Quantum bond vibrations in an acyclic C₁₂H₁₄ skeleton

In a Su–Schrieffer–Heeger model without Coulomb terms, 12 π electrons in all, each of spin ½, move on 12 carbon atoms, bonded along 1–2–3–4–5–6–7–8–9–10, 7–12, 8–11. The one-electron matrix h has −t on each of the 11 bonds, and each t is the coordinate of its own untruncated oscillator, with the potential (t − 1)²/κ and the quantum ω. In units of an unstrained bond's hopping, κ = 0.8 and ω = 0.1. Enclose the ground energy E, counted from the free oscillators' zero-point energy.

Bounds are rounded outwards (lower ones down, upper ones up), and both terms of a bond's energy are rounded so as to lower it. The tables' gaps come from the printed numbers.

At t = 1, det(x + h) = (x − 1)(x + 1)(x¹⁰ − 10x⁸ + 33x⁶ − 40x⁴ + 13x² − 1). The occupied Hückel levels are −2.124, −1.776, −1.375, −1.000, −0.576, −0.335, which before rounding give −14.371. A Lewis structure that doubles 1–2, 3–4, 5–6, 7–12, 8–11, 9–10, at t = 1.8, gives E ≤ −6·2.8 = −16.8.

At any geometry the electrons' energy is at least −tr|X|, with X = h − μ, and tr|X| ≤ tr(A + XA⁻¹X)/2 for every matrix A > 0. That is quadratic in the t's, so H lies above a set of softened harmonic oscillators. For μ = 0 and a diagonal A, each atom adds −A/2. A bond gains −ct², with c the mean of 1/A on its two atoms, and its ground energy is −c/(1 − κc) + (ω/2)(√(1 − κc) − 1).
A = 2.2, as in McClelland's bound, gives E ≥ −12·1.1 − 11(0.7143 + 0.0102) = −21.1695. Better, take A = 1.7 on the four atoms with one bond, 2.2 on the six atoms with two bonds and 2.7 on the two atoms with three bonds:
two bonds of type 1–2: c = 195/374, 1 − κc = 109/187, energy −0.8945 − 0.0119
two bonds of type 1–3: c = 220/459, 1 − κc = 283/459, energy −0.7774 − 0.0108
four bonds of type 2–2: c = 5/11, 1 − κc = 7/11, energy −0.7143 − 0.0102
two bonds of type 2–3: c = 245/594, 1 − κc = 199/297, energy −0.6156 − 0.0091
one bond of type 3–3: c = 10/27, 1 − κc = 19/27, energy −0.5264 − 0.0081
So E ≥ −(4·1.7 + 6·2.2 + 2·2.7)/2 − 2·0.9064 − 2·0.7882 − 4·0.7245 − 2·0.6247 − 1·0.5345 = −20.7711.

From above, relaxing the bonds to t = 1 + κp, with p the bond order, moves the levels to −3.07, −2.68, −2.17, −1.65, −1.13, −0.76, at an elastic cost of 4.328. From the unrounded levels, that determinant gives E ≤ −18.580, and mixing in states with one phonon and one electron–hole pair gives E ≤ −18.610 (30 ms). The unrounded levels' HOMO–LUMO gap goes from 0.670 to 1.516. The tables give upper minus lower bound relative to the upper bound's gain over Hückel, here 4.239. The choice A = |X|, with μ at the Fermi level, makes the inequality exact at one geometry. At the relaxed one its diagonal is 1.60, 2.10, 1.93, 1.97, 1.99, 1.91, 2.34, 2.32, 2.07, 1.66, 1.54, 1.49. The first two rows are worked above, and each later bound is a separate certificate with a full matrix A.
A | E ≥ | gap
a number | −21.1695 | 60%
by number of bonds | −20.7711 | 51%
|X| with every t ≈ 1.52 | −20.536 | 45%
|X| at the relaxed geometry | −18.746 | 3.2%
optimized (8 ms) | −18.745 | 3.2%

At the relaxed geometry the comparison potential touches the true one and is convex, so for classical nuclei that geometry is the global minimum (to 10⁻⁶ in energy). The optimized A leaves frequencies of 0.55, 0.58, 0.61, 0.64, 0.68, 0.70, 0.75, 0.78, 0.80, 0.81, 0.83 times ω. Against the determinant it loses 0.165, 0.85% of that in the potential's minimum and 99.15% in zero-point energy, while the phonon admixture gains 0.030. Uncertified:
bonds | Hückel p | relaxed t | mean t in the lower bound
1–2 | 0.86 | 1.74 | 1.73
2–3 | 0.49 | 1.31 | 1.31
3–4 | 0.76 | 1.68 | 1.66
4–5 | 0.52 | 1.33 | 1.34
5–6 | 0.77 | 1.68 | 1.67
6–7 | 0.46 | 1.29 | 1.30
7–8 | 0.37 | 1.24 | 1.24
7–12 | 0.80 | 1.70 | 1.69
8–9 | 0.41 | 1.26 | 1.26
8–11 | 0.83 | 1.72 | 1.71
9–10 | 0.91 | 1.76 | 1.75

one change | range of relaxed t | E ≥, relaxed A | E ≥, optimized A | E ≤ | gap
ω = 0.03 | as above | −18.630 | −18.630 | −18.589 | 0.97%
ω = 0.3 | as above | −19.078 | −19.065 | −18.663 | 9.4%
ω = 0.5 | as above | −19.409 | −19.376 | −18.711 | 15%
ω = 1 | as above | −20.237 | −20.115 | −18.809 | 29%
κ = 0.1 | 1.04 to 1.09 | −14.913 | −14.913 | −14.889 | 4.6%
κ = 0.2 | 1.07 to 1.18 | −15.456 | −15.455 | −15.410 | 4.3%
κ = 0.3 | 1.10 to 1.28 | −16.000 | −15.999 | −15.935 | 4.1%
κ = 1.2 | 1.33 to 2.15 | −20.979 | −20.977 | −20.804 | 2.7%
κ = 1.5 | 1.39 to 2.44 | −22.672 | −22.671 | −22.477 | 2.4%